Ground-state energy of soft matter on a line with the double-Gaussian potential exp(−5r²) − 0.5 exp(−20r²)

Identical classical particles lie on a line at mean density 1, with the pair energy v(r) = exp(−5r²) − 0.5 exp(−20r²). They may coincide. Bound e₀, the infimum of the energy per particle e over all periodic configurations, with any cell and any number of particles in it.

Bounds are rounded outwards (lower ones down, upper ones up) after allowing for numerical error, which can move even a round value. Unless stated otherwise, gaps come from the printed bounds, and shares of the gap are rounded so that they add up.

Poisson summation gives, for any smooth and rapidly falling radial h,
e = [ĥ(0) − h(0)]/2 + ½ Σ n (v − h)(r) + ½ Σ m ĥ(k),
where n is the mean number of partners at distance r, m ≥ 0 is the Bragg intensity at |k| > 0 (1 for each reciprocal vector of a lattice), and transforms use exp(−2πik·x). The first term is Cohn and Kumar's bound if h ≤ v and ĥ ≥ 0. Numerically v̂(0) = 0.5945, and v̂ dips to −0.059 at k = 1.37, so h = v isn't allowed. The evenly spaced crystal has its first Bragg shell at 1.000, and putting that at the dip would take (1.000/1.37) = 0.73 particles per site.

The best trial crystal from a wider scan, and four of its rivals, with each pair on a site costing v(0) = 0.5. Both v and e use the unrounded r, and e covers all shells, with the tail bounded.
crystal | per site | first three r (n) on other sites | v(r) | e, at most
evenly spaced | 1 | 1 (2), 2 (2), 3 (2) | 0.00674, 2.1×10⁻⁹, <10⁻¹² | 0.0067379480297
evenly spaced | 2 | 2 (4), 4 (4), 6 (4) | 2.1×10⁻⁹, <10⁻¹², <10⁻¹² | 0.251
evenly spaced | 3 | 3 (6), 6 (6), 9 (6) | <10⁻¹², <10⁻¹², <10⁻¹² | 0.501
evenly spaced | 4 | 4 (8), 8 (8), 12 (8) | <10⁻¹², <10⁻¹², <10⁻¹² | 0.751
evenly spaced | 5 | 5 (10), 10 (10), 15 (10) | <10⁻¹², <10⁻¹², <10⁻¹² | 1.001

A certificate of degree 3. With x = πr² and y = πk², the transform takes x, x², x³ times e⁻ˣ to 0.5 − y, 0.75 − 3y + y², 1.875 − 11.25y + 7.5y² − y³ times e⁻ʸ. So
h = (0.11974 + 0.024256x + 0.023452x² − 0.0087586x³) e⁻ˣ has
ĥ = (0.133034625 + 0.00392225y − 0.0422375y² + 0.0087586y³) e⁻ʸ.
Interval arithmetic proves h ≤ v and ĥ ≥ 0. It's nearly tight at r = 1 (v = 0.006738, h = 0.006734) and k = 1 (ĥ = 2.6×10⁻⁶). With ĥ(0) = 0.133035 it gives e₀ ≥ 0.006647.

Higher degrees, verified in the same way, with the best of five widths. Gaps are relative to the upper bound. The shells (uncertified) are the first with a weight over 0.001 in the relaxed optimum, the cheapest n, m ≥ 0 that obey Poisson's formula to that degree. No configuration need have them.
degree | x/πr² | r (n) | k (m) | lower bound | gap | seconds (for that width)
3 | 1 | 1.002 (2.02) | 1.002 (2.02) | 0.0066507 | 1.3% | 0.03
7 | 1 | 1 (2), 2 (2) | 1 (2), 2 (2) | 0.0067379378 | 0.00015% | 0.07
15 | 1.5 | 1 (2), 2 (2), 2.999 (2.04) | 1 (2), 2 (2) | 0.0067379480237 | 8.9×10⁻⁸% | 0.1
So 0.0067379480237 ≤ e₀ ≤ 0.0067379480297.

The gap, from unrounded values, shell by shell in the best trial state:
shell | n or m | share of gap
r = 1 | 2 | 17.2%
r = 2 | 2 | 21.3%
r = 3 | 2 | 0.1%
k = 1 | 2 | 19.2%
k = 2 | 2 | 20.1%
k = 3 | 2 | 17.4%
Farther shells supply 4.7%.

The last h also proves e₀ ≥ 0.06737961656669ρ − 0.06064166854299 at every density ρ.